12 repelling beads joined by 20 springs

Classical beads a to l move in a plane. Each of the springs ab, aj, al, bc, be, bi, cd, ck, de, dh, dl, ef, fg, fj, gh, gk, gl, hi, ij, jk has the energy r²/2, and each of the 66 pairs of beads adds 1/r², r being their distance. Springs can cross. Enclose the lowest energy E₀.

Bounds are rounded outwards (lower ones down, upper ones up), the best c down, and energies in other dimensions up. Unless stated otherwise, gaps come from the printed bounds, and shares of the gap are rounded so that they add up.

For any w > 0, 1/r² ≥ m(w) − wr²/2 with m = √(2w), and equality at w = 2/r⁴. Giving each pair a weight w leaves Σ m(w) plus a quadratic form in the positions, with the matrix Ω = L − L(w), where L is the springs' graph Laplacian and L(w) that of the weights. So Ω ⪰ 0 proves E₀ ≥ Σ m(w).

Equal weights. The degrees are 3, 4, 3, 4, 3, 3, 4, 3, 3, 4, 3, 3, and det(λ − L) = λ(λ − 2)⁵(λ − 4)³(λ − 6)³. Its lowest nonzero root, 2, must cover the eigenvalue 12w of L(w), so w = 0.1666 (rounded down) and E₀ ≥ 38.09.

Paths. There are 20, 40, 6 pairs at graph distances D = 1, 2, 3. Try w = c/D⁴. By Cauchy–Schwarz a pair's r² is at most D times the sum of r² along a shortest path, so it loads each spring there by c/D³, shared equally among such paths. The loads, divided by c, are
al ck ef hi: 1 + 4/8 + (3/2)/27 = 1.5556
ab aj bc be bi cd de dh dl fg fj gh gk gl ij jk: 1 + 4/8 + (3/4)/27 = 1.5278
Loads up to 1 keep Ω ⪰ 0, so c ≈ 0.643. The unrounded c gives m ≈ 1.1339, 0.2835, 0.1260 and E₀ ≥ 34.77. Testing Ω directly allows c = 0.7619, for 37.85.

Free weights. E is convex in the Gram matrix of the beads, so its minimum in 11 dimensions is easy to find, and its unrounded distances give the best w, here rounded down.
pairs | D | r | w | m | r in 2D
ab aj bc be bi cd de dh dl fg fj gh gk gl ij jk | 1 | 1.423 | 0.487 | 0.9869 | 1.07–2.12
al ck ef hi | 1 | 1.461 | 0.438 | 0.9359 | 1.20
ac ae af ak ch ci cl eh ei el fh fi fl hk ik kl | 2 | 2.097 | 0.103 | 0.4539 | 1.40–3.10
ad ag bf bh bk bl cg cj df di dk eg ej gi hj jl | 2 | 2.123 | 0.0985 | 0.4438 | 1.55–2.39
ai ce fk hl | 2 | 1.918 | 0.147 | 0.5422 | 3.18
bd bj dg gj | 2 | 1.697 | 0.241 | 0.6943 | 1.04
ah cf ek il | 3 | 2.411 | 0.0591 | 0.3438 | 3.40
bg dj | 3 | 2.400 | 0.0603 | 0.3473 | 1.48
Ω has the diagonal 0.773, 1.116, 0.773, 1.116, 0.773, 0.773, 1.116, 0.773, 0.773, 1.116, 0.773, 0.773, and exact elimination finds only the positive pivots 0.773, 0.775, 0.504, 0.739, 0.218, 0.02, 0.299, 0.02, 0.008, 0.008, 0.003. So E₀ ≥ 40.91. Weights of 14 digits (<0.01 s) give 40.95, and with the best of 150 descents in 2D,
40.95 ≤ E₀ ≤ 50.79.

Relative to the upper bound, the gap is 25% with equal weights, 32% with paths, 25% with the best c and 19% with free weights. The relaxed optimum spans 5 dimensions (numerically), with Σx² = 5.01, 5.01, 3.68, 3.68, 2.98 along its principal axes. The trial has Σx² = 12.7, 12.7. Of the gap, from unrounded values, 1.3% is the quadratic form Ω, and the tangents lose 98.7%, led by the rows of ab (39.7%), bd (14.5%) and ac (13.7%). The best energies found in 1D (94.91) and in 3D (43.55) obey the same bound.